The ground-state spin of V₁₂ as a polyhedron of 4 triangles and 8 quadrilaterals

Sites 1, 3, 5, 6, 7, 8, 10, 12 are V⁴⁺ (s = 1/2); sites 2, 4, 9, 11 are V³⁺ (s = 1). H = Σ J Sᵢ·Sⱼ over 22 bonds (model values, cm⁻¹):
J = 60 on 1–2, 1–4, 2–3, 2–7, 3–4, 4–5, 6–11, 8–9, 9–10, 9–12, 10–11, 11–12
J = 30 on 2–4, 9–11
J = 20 on 1–8, 3–6, 5–6, 5–8, 5–10, 6–7, 7–8, 7–12
Without diagonalizing, which total spin from 0 to 8 has the least energy E(S)? M is the total Sᶻ.

Bounds are rounded outwards (lower ones down, upper ones up) unless marked “about”. Differences and the percentage come from the printed bounds.

Lieb–Mattis fails on the loop 1–2–4–1, with its 3 antiferromagnetic bonds. A best collinear state turns 2, 4, 6, 8, 10, 12 down and frustrates 2–4, 9–11, for an energy −460 + 2×60 = −340 and |M| = 0. A matrix-product state certifies E(0) ≤ −545.19. Any sector with a lower bound above that is out.

Split H − 112M into solvable pieces and their symmetry images, whose minima add up to a lower bound. S(A) sums the spins on the sites A, and a ⊗ b → c gives the sizes of two spins and of their sum. M′ is a piece's own M:
  6.75 S₁·S₈ − 6.75M′ is least at 1/2 ⊗ 1/2 → 0: 6.75×(−0.75) − 6.75×0 = −5.0625; likewise S₃·S₆, S₅·S₁₀ and S₇·S₁₂
  9.75 S₁·S(2,4,8) is least at 1/2 ⊗ 5/2 → 2: 9.75×(−1.75) = −17.0625; likewise S₃·S(2,4,6), S₁₀·S(5,9,11) and S₁₂·S(7,9,11)
  23 S₂·S(1,7) − 23M′ is least at 1 ⊗ 1 → 0: 23×(−2) − 23×0 = −46 [8 images]
  10.5 S₂·S(1,3,7) − 15.75M′ is least at 1 ⊗ 3/2 → 1/2: 10.5×(−2.5) − 15.75×(1/2) = −34.125; likewise S₄·S(1,3,5), S₉·S(8,10,12) and S₁₁·S(6,10,12)
  7.5 S(1,2,4)² − 22.5M′ is least at spin 1/2: 7.5×0.75 − 22.5×(1/2) = −5.625; likewise S(2,3,4)², S(9,10,11)² and S(9,11,12)²
  1.75 S(1,5)·S(4,8) − 2.625M′ is least at 1 ⊗ 3/2 → 1/2: 1.75×(−2.5) − 2.625×(1/2) = −5.6875 [8 images]
  16.5 S(5,7)·S(6,8) − 33M′ is least at 1 ⊗ 1 → 1: 16.5×(−1) − 33×1 = −49.5
Bonds in several pieces get their full J: 23 + 15 + 10.5 + 9.75 + 1.75 = 60 on 1–2; 9.75 + 6.75 + 2×1.75 = 20 on 1–8; 2×15 = 30 on 2–4; 2×23 + 10.5 + 2×1.75 = 60 on 2–7; 16.5 + 2×1.75 = 20 on 5–6 (and bonds equivalent by symmetry). The pieces' fields total 2×23 + 22.5 + 2×15.75 + 6.75 + 2×2.625 = 112 on 1, 3, 10, 12; 2×23 + 2×22.5 + 15.75 + 2×2.625 = 112 on 2, 4, 9, 11; 33 + 2×23 + 15.75 + 6.75 + 4×2.625 = 112 on 5, 6, 7, 8. Subtract the squares' s(s+1) terms, 142.5. The sum is −4×5.0625 − 4×17.0625 − 8×46 − 4×34.125 − 4×5.625 − 8×5.6875 − 49.5 − 142.5 = −853, so at M = S, E(S) ≥ −853 + 112S. That reaches −545.19 at S ≈ 2.75, and excludes S ≥ 3.

A moment bound minimizes ⟨H⟩ requiring only ⟨O†O⟩ ≥ 0 for spin polynomials O of a given degree (at degree 3, scalars and vectors on connected sites), and that S² acts as S(S+1) in the moments used. Optimality adds two facts about a sector's lowest state: ⟨[H, Sᵢ·Sⱼ×Sₖ]⟩ = 0, and ⟨[O, [H, O]]⟩ ≥ 0 for O = Σ c Sᵢ·Sⱼ. Certified bounds on E(S) (costs are for S = 0), with a dash where one wasn't run:
S | multiplets | degree 1 (15 moments, <0.1 s) ≥ | degree 2 (279, 0.2 s) ≥ | + optimality (279, 0.4 s) ≥ | + degree 3 (1404, 2 s) ≥ | trial ≤
0 | 352 | −881.82 | −548.15 | −546.78 | −545.34 | −545.19
1 | 878 | −857.60 | −521.76 | −519.02 | −512.72 | −508.68
2 | 1006 | −808.86 | −465.35 | – | – | –
3 | 791 | −735.25 | −380.64 | – | – | –
The spins not listed are already excluded.

Degree 1 removes none; degree 2 removes S = 1 and 2. E(0) is enclosed to 0.15 cm⁻¹ (0.028% of 545.19). So the ground state has S = 0, as the collinear state suggests. The lowest level of another spin lies between −512.72 + 545.19 = 32.47 and −508.68 + 545.34 = 36.66 cm⁻¹ higher. In H − hM, no higher spin crosses before h = 32.47 cm⁻¹, about 35 T at g = 2 (0.9337 cm⁻¹ per tesla).

Uncertified, symmetrized ⟨Sᵢ·Sⱼ⟩ at S = 0 in the last relaxation (trial state in brackets), for one bond of each symmetry class: −0.69 (−0.69) on 1–2, −0.11 (−0.11) on 1–8, 0.62 (0.62) on 2–4, −0.96 (−0.96) on 2–7, −0.11 (−0.11) on 5–6.